The best shape of cluster for the spinless t–V model on a two-dimensional net with four-rings, 8-rings and four sites per cell at n = 1/2

Spinless fermions move on an infinite two-dimensional lattice with sites A, B, C and D in each cell. Each cell's bonds, with the far end's cell offset in brackets, are of three types:
  α: A–B, B–C
  β: A–D, C–D
  γ: B–C(1,0), A–B(0,1)
Coordination numbers are 3 for A and C, 4 for B, and 2 for D.

  H = Σ_bonds [−t T_ij + V q_i q_j],

with T_ij = c†_i c_j + h.c. and q_i = n_i − ½. Here t = 1 and V = −1. There are n = 1/2 fermions per site, or 2 per cell, and e is the ground-state energy per site.

Which of these clusters of eight sites gives the highest lower bound on e? Sites are named by position, so B10 is site B of cell (1,0).
  (a) A00 B01 B11 C11 A21 C21 D21 B22
  (b) A01 B01 D01 B02 A10 B11 C11 C21
  (c) A00 B01 A10 D10 A11 B11 C11 B12
  (d) A00 D00 A01 B01 C01 B02 C11 D11
  (e) A00 C00 D00 A01 B01 C01 C11 D11
  (f) A00 A01 B01 D01 B02 A11 C11 D11
  (g) A00 B00 A10 B10 C10 D10 B11 C11
  (h) A00 D00 A01 B01 C01 D01 C11 D11
  (i) A00 B00 C00 D00 A01 B01 C01 D01

Bounds are rounded outwards (lower ones down, upper ones up), and a tiny safety margin can shift even round values. Gaps come from the printed numbers.

Averaging a ground state over the lattice's symmetries keeps its energy and gives equivalent terms equal means. The equivalent sites are A ~ C. So if a cluster operator h has the same total coefficient, for each type of term, as one cell of H, then 4e = ⟨h⟩, which is at least the lowest level λ of h over all sectors of particle number. Particle–hole symmetry makes a chemical potential unnecessary. A cluster's means refer to the lowest state of h, or to a mixture if there are several. A cell has two α bonds, two β bonds and two γ bonds, so with the sites numbered as listed, equal weights are:
cluster | bonds | shape | weight of a bond (α, β, γ) | of a site (A, B, D)
(a) | α 34, β 57 67, γ 12 24 36 58 | path | 2, 1, 1/2 | 1/2, 1/3, 1
(b) | α 12 67, β 13, γ 14 27 56 68 | tree | 1, 2, 1/2 | 1/2, 1/3, 1
(c) | α 56 67, β 34, γ 12 27 36 58 | tree | 1, 2, 1/2 | 1/2, 1/3, 1
(d) | α 34 45, β 12 78, γ 14 36 47 | tree | 1, 1, 2/3 | 1/2, 1/2, 1/2
(e) | α 45 56, β 13 23 78, γ 15 57 | tree | 1, 2/3, 1 | 2/5, 1, 1/2
(f) | α 23, β 24 68 78, γ 13 25 37 | tree | 2, 2/3, 2/3 | 1/2, 1/2, 1/2
(g) | α 12 34 45 78, β 36 56, γ 25 37 | 4-ring, four dangling sites | 1/2, 1, 1 | 1/2, 1/3, 1
(h) | α 34 45, β 12 36 56 78, γ 14 47 | 4-ring, four dangling sites | 1, 1/2, 1 | 1/2, 1, 1/3
(i) | α 12 23 56 67, β 14 34 58 78, γ 16 | two 4-rings | 1/2, 1/2, 2 | 1/2, 1/2, 1/2

Upper bounds come from trial states. Uncorrelated sites, filled at random, have energy 0. A Hartree–Fock state with about equal densities on equivalent sites gives e ≤ −0.6318. Separate strips holding 17/18 of the bonds, in matrix-product states of bond dimension 120, give e ≤ −0.6252. A gap is the distance from a lower bound to −0.6318, relative to the energy 0.6318 gained over the uncorrelated sites.

N lists the particle numbers in one optimal mixture, with uncertified probabilities.
cluster | equal weights | optimized weights | gap | N | seconds
(a) | −0.8864 | −0.8498 | 35% | 4 (0.998), others (0.002) | 0.2
(b) | −0.8040 | −0.7646 | 21% | 2 (0.107), 4 (0.787), 6 (0.106) | 0.1
(c) | −0.8948 | −0.8325 | 32% | 3 (0.115), 4 (0.770), 5 (0.115) | 0.2
(d) | −0.8396 | −0.7931 | 26% | 3 (0.20), 4 (0.60), 5 (0.20) | 0.1
(e) | −0.7576 | −0.7406 | 17% | 2 (0.10), 3 (0.40), 5 (0.40), 6 (0.10) | 0.2
(f) | −0.7838 | −0.7613 | 20% | 3 (0.436), 4 (0.127), 5 (0.437) | 0.3
(g) | −0.7543 | −0.7197 | 14% | 3 (0.50), 5 (0.50) | 0.1
(h) | −0.7185 | −0.6980 | 10% | 3 (0.50), 5 (0.50) | 0.1
(i) | −0.7537 | −0.7216 | 14% | 4 (0.996), others (0.004) | 0.2

Cluster (h) is best either way. More bonds do not settle it: (i) has 9, against 8 in (h). Reweighting helps (c) most, by 0.0623.

The weights of (a) round to
  h = −2 T_34 − 0.79 T_57 − 1.21 T_67 − 0.01 T_12 − 0.54 T_24 − 1.23 T_36 − 0.22 T_58 − 2 q_3 q_4 − 0.77 q_5 q_7 − 1.23 q_6 q_7 − 0.06 q_1 q_2 − 0.58 q_2 q_4 − 1.15 q_3 q_6 − 0.21 q_5 q_8.
With 0, 1, 2, … fermions the lowest levels are about −1.50, −2.67, −3.25, −3.401, −3.399, −3.401, −3.25, −2.67, −1.50. The proved minimum gives e ≥ −3.4015/4 ≥ −0.8504. A separate certificate, not shown, has less rounded coefficients, and its own minimum over all particle numbers gives −0.8498.

The weights of (g) round to
  h = −0.21(T_12 + T_78)/2 − 1.79(T_34 + T_45)/2 − 2(T_36 + T_56)/2 − 2(T_25 + T_37)/2 − 0.41(q_1 q_2 + q_7 q_8)/2 − 1.59(q_3 q_4 + q_4 q_5)/2 − 2(q_3 q_6 + q_5 q_6)/2 − 2(q_2 q_5 + q_3 q_7)/2.
The levels are about −1.50, −2.55, −2.860, −2.879, −2.865, −2.879, −2.860, −2.55, −1.50. The proved minimum gives e ≥ −2.8788/4 = −0.7197.

For (h), h is the sum over rows of the coefficient times the average of the operators.
operators | equal share | mean at equal shares (uncertified) | optimized coefficient, rounded
T_ij on β bonds, total −2:
  T_12, T_78 | 1/2 | 0.81 | −0.3
  T_36, T_56 | 1/2 | 0.47 | −1.7
q_i q_j on β bonds, total −2:
  q_1 q_2, q_7 q_8 | 1/2 | −0.16 | −0.41
  q_3 q_6, q_5 q_6 | 1/2 | 0.0003 | −1.59
The terms that leave no choice add −2(T_34 + T_45)/2 − 2(T_14 + T_47)/2 − 2(q_3 q_4 + q_4 q_5)/2 − 2(q_1 q_4 + q_4 q_7)/2.
The levels are about −1.50, −2.52, −2.743, −2.792, −2.778, −2.792, −2.743, −2.52, −1.50. The proved minimum gives e ≥ −2.7918/4 ≥ −0.6980. Equal weights let ⟨T_12⟩ exceed ⟨T_36⟩ by 0.34, and the optimum brings both to about 0.58.

The gap 0.0662 of (h) splits among the terms of H by the difference of their uncertified means:
term | coefficient per site | mean in the bound | in the best trial state | part of the gap
T_ij on α bonds | −0.5 | 0.3743 | 0.3582 | 0.0081
T_ij on β bonds | −0.5 | 0.5839 | 0.5576 | 0.0132
T_ij on γ bonds | −0.5 | 0.5623 | 0.5272 | 0.0176
q_i q_j on α bonds | −0.5 | −0.0069 | −0.0321 | 0.0126
q_i q_j on β bonds | −0.5 | −0.0596 | −0.0777 | 0.0091
q_i q_j on γ bonds | −0.5 | −0.0580 | −0.0695 | 0.0058
These approximate parts add up to 0.0664.

Two shapes can share H, each adding its own λ. Pairing (h) with (g) gives −0.6976, and pairing it with (a), (b), (c), (d), (e), (f) or (i) gains nothing at this precision.

Result: −0.6976 ≤ e ≤ −0.6318, a gap of 10%. The lower bound comes from pairing (h) with (g), by a separate certificate that is not shown.

With V tripled, the optimized bounds become (a) −1.1251, (b) −1.1251, (c) −1.1251, (d) −1.1251, (e) −1.1251, (f) −1.1251, (g) −1.1251, (h) −1.1251 and (i) −1.1251, so now (a), (b), (c), (d), (e), (f), (g), (h) and (i) tie for best.